Jaynes–Cummings–Hubbard model on the diamond chain at filling 1/2

Each site of the infinite diamond chain (each hub A is linked to the next through two B sites, which share a rung) holds any number of photons a, and one two-level atom with lowering operator σ, so that n = a†a + σ†σ counts excitations. An A site (1/3 of all) has 4 side bonds, and a B site has 2 side bonds and 1 rung bond.
H = −Σ_side K_ij − 2 Σ_rung K_ij + Σ u_i, with K_ij = a_i†a_j + h.c. and u = −40σ†σ − 40(a†σ + σ†a).
Bound e, the lowest energy per site at mean density ⟨n⟩ = 1/2.

Bounds and percentage ranges are rounded outwards (lower ends down, upper ends up), and the tail's coefficients down. Gaps and other percentages come from the printed numbers.

Anderson's bound writes H as a sum of overlapping cluster Hamiltonians h, each at least its lowest level. A chemical potential handles the density: replacing u by v = u + 64n shifts e by 32. Each h conserves N = Σ n, so small N can be diagonalized (levels at or near the minimum are rounded down, to certified floors). For the tail of large N, h is bounded by a sum of one-site floors, since ±K_ij ≤ n_i + n_j, and a tangent to the lower polariton, −20 − √(400 + 1600n), gives u ≥ −4761/98 − (800/49)n.
A side bond, from A to B, has h = −K₁₂ + ¼v₁ + ¼v₂. For N = 0…2 the lowest levels are 0, −0.4659, −0.417. For whole n the floor is (535/49)n − 12.146 ≥ 10n − 12.146 on A and (535/49)n − 12.146 ≥ 10n − 12.146 on B, so h ≥ 10N − 24.292, which is at least 5.708 from N = 3 on.
A rung bond has h = −2K₁₂ + ½(v₁ + v₂). For N = 0…2 the lowest levels are 0, −0.9318, −0.835. For whole n the floor is (1070/49)n − 24.291 ≥ 20n − 24.291 on each end, so h ≥ 20N − 48.582, which is at least 11.418 from N = 3 on.
So e ≥ −32 + 4/3 × (−0.4659) + 1/3 × (−0.9318) ≥ −32.932.

Trial states bound e from above. The best Gutzwiller product of one-site states that was found has probabilities P(0), P(1), … ≈ 0.500, 0.500, <0.001, … with |⟨a⟩| = 0.28 and |⟨σ⟩| = 0.43 on A, and 0.500, 0.500, <0.001, … with |⟨a⟩| = 0.28 and |⟨σ⟩| = 0.43 on B. From its unrounded amplitudes, on-site energy −32.3396 and hopping −0.3173 give e ≤ −32.656. Products of clusters of 2 and 1 sites, holding all the rung bonds, give −32.678. Matrix-product states of bond dimension 2, 4, 8 and 12 give −32.708, −32.713, −32.714 and −32.714.

In the table, a cluster's bonds first have equal weights within a class, each with its share of its ends. Then each u, n and bond gets its own weight. The chemical potential is optimized for every entry. Sectors up to the listed N (lower for a row's smaller clusters) are certified one by one, on symmetric states, which hold the lowest level by Perron–Frobenius. A star is all the bonds at one site. A double star is a bond and every bond that touches it. A star's rim is the bonds among its tips. 'With all neighbours' adds every adjacent site, and all bonds among them. A ball of radius 2 has the sites within two steps of one, and their bonds. An asterisk means that the tail's floor is reached, so a higher N could do better. Gaps from the reweighted bounds to −32.714 are relative to T = 0.378, the size of the hopping energy in the matrix-product state.
clusters | sites | N ≤ | states in the largest sector | e ≥ (equal) | e ≥ (reweighted) | gap | seconds
bonds | 2, 2 | 18 | 72 | −32.932 | −32.932 | 58% | 0.3
pairs of adjacent bonds of one class + rung bonds | 3, 3, 2 | 5 | 56 | −32.829 | −32.829 | 30% | 0.5
triangles | 3 | 5 | 56 | −32.758 | −32.758 | 12% | 0.06
two triangles on one bond | 4 | 6 | 192 | −32.757 | −32.757 | 11% | 0.2
stars | 5, 4 | 15 | 4150 | −32.757 | −32.753 | 10% | 5
stars with their rims | 5, 4 | 8 | 943 | −32.749 | −32.735 | 5.6% | 0.9
double stars | 6, 4 | 13 | 114882 | −35.325* | −32.738 | 6.3% | 130
triangles with all neighbours | 6 | 9 | 11392 | −32.742 | −32.736 | 5.8% | 2
bonds with all neighbours | 6, 4 | 11 | 28700 | −32.749 | −32.735 | 5.6% | 16
balls of radius 2 | 7, 8 | 11 | 117910 | −34.734* | −32.727* | 3.4% | 59

For the balls of radius 2, leaving the weights of n, of u or of the bonds unoptimized gives −32.787, −32.767 or −32.733. With all weights free, also making equivalent sites agree on every P(n) up to n = 4 gives −32.726. Thus −32.726 ≤ e ≤ −32.714, and the Gutzwiller bound is too high by 15% to 19% of T.

With the hopping scaled by s, using reweighted stars with their rims:
s | e ≥ | Gutzwiller e ≤
1/4 | −32.450 | −32.430
1/2 | −32.542 | −32.503
3/4 | −32.637 | −32.578
5/4 | −32.837 | −32.737
3/2 | −32.942 | −32.821
2 | −33.163 | −32.998
As e is concave in s, the true hopping energy at s = 1 is at least (−33.163 + 32.714)/1 = −0.449 and at most (−32.714 + 32.45)/0.75 = −0.352.